A Delsarte–Yudin test of a cyclic code of length 42 and dimension 7 over GF(2) as a ground state of 1/r² on S⁴¹

N = 128 classical particles lie on the unit sphere in ℝ⁴², and r is the chord between two. The energy E sums 1/r² over all 8128 pairs, and E₀ is its minimum. The candidate is the sequences of length 42 over GF(2) that obey the linear recurrence with characteristic polynomial z⁷ + z⁶ + z⁵ + z⁴ + z² + 1, with each symbol replaced by ±1 and the whole vector normalized.

Bounds are rounded outwards (lower ones down, upper ones up). Unlike other decimals, differences from a bound (also as percentages) use its printed value, and shares of the slack are rounded so that they add up.

Words that differ in w places have the inner product 1 − (1/21)w. The code is linear, and listing it gives each word's partners as 3 at w = 14, 7 at w = 18, 21 at w = 20, 64 at w = 21, 21 at w = 22, 7 at w = 24, 3 at w = 28, 1 at w = 42.

With t = x·y = 1 − r²/2, a pair has f(t) = 1/(2 − 2t). The zonal polynomials of S⁴¹ are P₁ = t, P₂ = (42t² − 1)/41, P₃ = (44t³ − 3t)/41, P₄ = (2024t⁴ − 264t² + 3)/1763, … Decimals are calculated from unrounded values, and then rounded.
t | partners n | f | P₂ | P₃ | P₄
−1 | 1 | 1/4 | 1 | −1 | 1
−1/3 | 3 | 3/8 | 11/123 | −17/1107 | −109/142803
−1/7 | 7 | 7/16 | −1/287 | 103/14063 | −3709/4232963
−1/21 | 21 | 21/44 | −19/861 | 1279/379701 | 0.0013680
0 | 64 | 1/2 | −1/41 | 0 | 3/1763
1/21 | 21 | 21/40 | −19/861 | −1279/379701 | 0.0013680
1/7 | 7 | 7/12 | −1/287 | −103/14063 | −3709/4232963
1/3 | 3 | 3/4 | 11/123 | 17/1107 | −109/142803
So E/N = ½ Σ n f = 168481/5280. The candidate's structure factors S_k = 1 + Σ n P_k are S₁ = 0, S₂ = 0, S₃ = 0, S₄ = 2.1495, so it's a 3-design. Any configuration's S_k are sums of squares, and for h = Σ c_k P_k,
2E/N = 128c₀ − h(1) + Σ n (f − h) + Σ_(k≥1) c_k S_k.
A bound needs h ≤ f and c₁, c₂, … ≥ 0.

In an ideal 3-design, the 127 partners would have Σt = −1, Σt² = 43/21, Σt³ = −1. Gauss quadrature puts them at the roots of 1785t² + 861t − 22, that is at −0.5067, 0.0243, with weights 7.7, 119.3. Let h touch f nearby. The divided differences of f at −1/2, −1/2, 0, 0 are
order 0: 1/3, 1/3, 1/2, 1/2
order 1: 2/9, 1/3, 1/2
order 2: 2/9, 1/3
order 3: 2/9
Newton's products expand as
t + 1/2 = 1/2 + P₁
(t + 1/2)² = 23/84 + P₁ + (41/42) P₂
(t + 1/2)²t = 1/42 + (7/22) P₁ + (41/42) P₂ + (41/44) P₃
So h = 193/378 + (17/33) P₁ + (82/189) P₂ + (41/198) P₃. The slack f − h = (2/9)(t + 1/2)²t²/(1 − t) is nonnegative on [−1, 1). Hence E₀/N ≥ (128c₀ − h(1))/2 = (128 × 193/378 − 5/3)/2, and
31.8439 ≤ E₀/N ≤ 31.9093.

These bounds differ by 0.0654, which is 10% of the 0.655 saved over random positions. Of the slack, 21.2% comes from t = −1, 1.2% from t = −1/3, 2.7% from t = −1/7, 1.6% from t = −1/21, 2.6% from t = 1/21, 11.7% from t = 1/7 and 59.0% from t = 1/3.

Lower degrees give 31.50 (degree 1, contacts at −0.008) and 31.75 (degree 2, contacts at −1, 0.008).